Closed walks for free fermions on an open chain of seven sites

Each site has one fermion mode, and the number of particles is free. Enclose the lowest eigenvalue E₀ of
  (a) H = (−c₁†c₂ − 3c₂†c₃ − 2c₃†c₄ − 2c₄†c₅ − 3c₅†c₆ − c₆†c₇ + h.c.)
  (b) H = (−2c₁†c₂ + c₂†c₃ − c₃†c₄ − c₄†c₅ + c₅†c₆ − 2c₆†c₇ + h.c.)
  (c) H = (c₁†c₂ − c₂†c₃ − c₃†c₄ − c₄†c₅ − c₅†c₆ + c₆†c₇ + h.c.)

Bounds, including intermediate ones, are rounded outwards (lower ones down, upper ones up). Percentages come from the rounded numbers as printed.

(a) Let T be the one-particle matrix. Filling its negative levels gives E₀ = (tr T − S)/2, with S = tr |T|. S is bounded through the traces of powers of T, which are sums over closed walks. Here tr T = 0. Applied to each site's unit vector, T, T² and T³ give
  site 1 (and 7, in another order): (0, −1, 0, 0, 0, 0, 0), (1, 0, 3, 0, 0, 0, 0), (0, −10, 0, −6, 0, 0, 0)
  site 2 (and 6): (−1, 0, −3, 0, 0, 0, 0), (0, 10, 0, 6, 0, 0, 0), (−10, 0, −42, 0, −12, 0, 0)
  site 3 (and 5): (0, −3, 0, −2, 0, 0, 0), (3, 0, 13, 0, 4, 0, 0), (0, −42, 0, −34, 0, −12, 0)
  site 4: (0, 0, −2, 0, −2, 0, 0), (0, 6, 0, 8, 0, 6, 0), (−6, 0, −34, 0, −34, 0, −6)
Their squared norms add up to tr T² = 2 + 2·10 + 2·13 + 8 = 56, tr T⁴ = 2·10 + 2·136 + 2·194 + 136 = 816 and tr T⁶ = 2·136 + 2·2008 + 2·3064 + 2384 = 12800. By Hölder's inequality, √((tr T²)³/tr T⁴) ≤ S ≤ √(n tr T²) for n sites. That is √(56³/816) ≤ S ≤ √(7·56), or 14.6702 ≤ S ≤ 19.7990.

By the rows' sums of absolute values, every level has a size x between 0 and 5. Sum over the levels a polynomial that is nonnegative there, and whose only odd power is x:
  (x − 2)²(5 − x)(x + 9) = −x⁴ + 57x² − 196x + 180, so S ≤ (−816 + 57·56 + 180·7)/196 = 909/49 ≤ 18.5511
  (x² − 5x + 4)²(x² + 10x + 29) = x⁶ − 38x⁴ + 573x² − 1000x + 464, so S ≤ (12800 − 38·816 + 573·56 + 464·7)/1000 = 17.128
Finally, E₀ = −S/2.

Hence −8.564 ≤ E₀ ≤ −7.3351, a gap of 17% of the upper bound's depth below the spectrum's mean (at 0). Numerically (uncertified) E₀ ≈ −8.0261, so the upper bound has 56% of the slack.

(b) Here tr T = 0. Applied to each site's unit vector, T, T² and T³ give
  site 1 (and 7): (0, −2, 0, 0, 0, 0, 0), (4, 0, −2, 0, 0, 0, 0), (0, −10, 0, 2, 0, 0, 0)
  site 2 (and 6): (−2, 0, 1, 0, 0, 0, 0), (0, 5, 0, −1, 0, 0, 0), (−10, 0, 6, 0, 1, 0, 0)
  site 3 (and 5): (0, 1, 0, −1, 0, 0, 0), (−2, 0, 2, 0, 1, 0, 0), (0, 6, 0, −3, 0, 1, 0)
  site 4: (0, 0, −1, 0, −1, 0, 0), (0, −1, 0, 2, 0, −1, 0), (2, 0, −3, 0, −3, 0, 2)
So tr T² = 2·4 + 2·5 + 2·2 + 2 = 24, tr T⁴ = 2·20 + 2·26 + 2·9 + 6 = 116 and tr T⁶ = 2·104 + 2·137 + 2·46 + 26 = 600. By Hölder's inequality, √(24³/116) ≤ S ≤ √(7·24), or 10.9166 ≤ S ≤ 12.9615.

Now x ≤ 3:
  (2x − 3)²(3 − x)(x + 6) = −4x⁴ + 99x² − 243x + 162, so S ≤ (−4·116 + 99·24 + 162·7)/243 = 3046/243 ≤ 12.5350
  (2x² − 7x + 5)²(4x² + 28x + 59) = 16x⁶ − 272x⁴ + 2211x² − 3430x + 1475, so S ≤ (16·600 − 272·116 + 2211·24 + 1475·7)/3430 ≤ 12.0808
  x(x − 2)²(3 − x)(7x² + 49x + 100) = −7x⁶ + 131x⁴ − 1012x² + 1200x, so S ≥ (7·600 − 131·116 + 1012·24)/1200 = 3323/300 ≥ 11.0766
Finally, E₀ = −S/2.

Hence −6.0404 ≤ E₀ ≤ −5.5383, a gap of 9.1% of the upper bound's depth below the spectrum's mean (at 0). Numerically E₀ ≈ −5.7937, so the upper bound has 51% of the slack.

(c) Here tr T = 0. Applied to each site's unit vector, T, T² and T³ give
  site 1 (and 7): (0, 1, 0, 0, 0, 0, 0), (1, 0, −1, 0, 0, 0, 0), (0, 2, 0, 1, 0, 0, 0)
  site 2 (and 6): (1, 0, −1, 0, 0, 0, 0), (0, 2, 0, 1, 0, 0, 0), (2, 0, −3, 0, −1, 0, 0)
  site 3 (and 5): (0, −1, 0, −1, 0, 0, 0), (−1, 0, 2, 0, 1, 0, 0), (0, −3, 0, −3, 0, −1, 0)
  site 4: (0, 0, −1, 0, −1, 0, 0), (0, 1, 0, 2, 0, 1, 0), (1, 0, −3, 0, −3, 0, 1)
So tr T² = 2 + 2·2 + 2·2 + 2 = 12, tr T⁴ = 2·2 + 2·5 + 2·6 + 6 = 32 and tr T⁶ = 2·5 + 2·14 + 2·19 + 20 = 96. By Hölder's inequality, √(12³/32) ≤ S ≤ √(7·12), or 7.3484 ≤ S ≤ 9.1652.

Now x ≤ 2:
  (x − 1)²(2 − x)(x + 4) = −x⁴ + 11x² − 18x + 8, so S ≤ (−32 + 11·12 + 8·7)/18 = 26/3 ≤ 8.6667
  (x² − 3x + 2)²(x² + 6x + 11) = x⁶ − 12x⁴ + 75x² − 108x + 44, so S ≤ (96 − 12·32 + 75·12 + 44·7)/108 = 230/27 ≤ 8.5186
  x(2x − 3)²(2 − x)(20x² + 100x + 147) = −80x⁶ + 752x⁴ − 3051x² + 2646x, so S ≥ (80·96 − 752·32 + 3051·12)/2646 ≥ 7.6447
Finally, E₀ = −S/2.

Hence −4.2593 ≤ E₀ ≤ −3.8223, a gap of 11% of the upper bound's depth below the spectrum's mean (at 0). Numerically E₀ ≈ −4.0273, so the lower bound has 53% of the slack.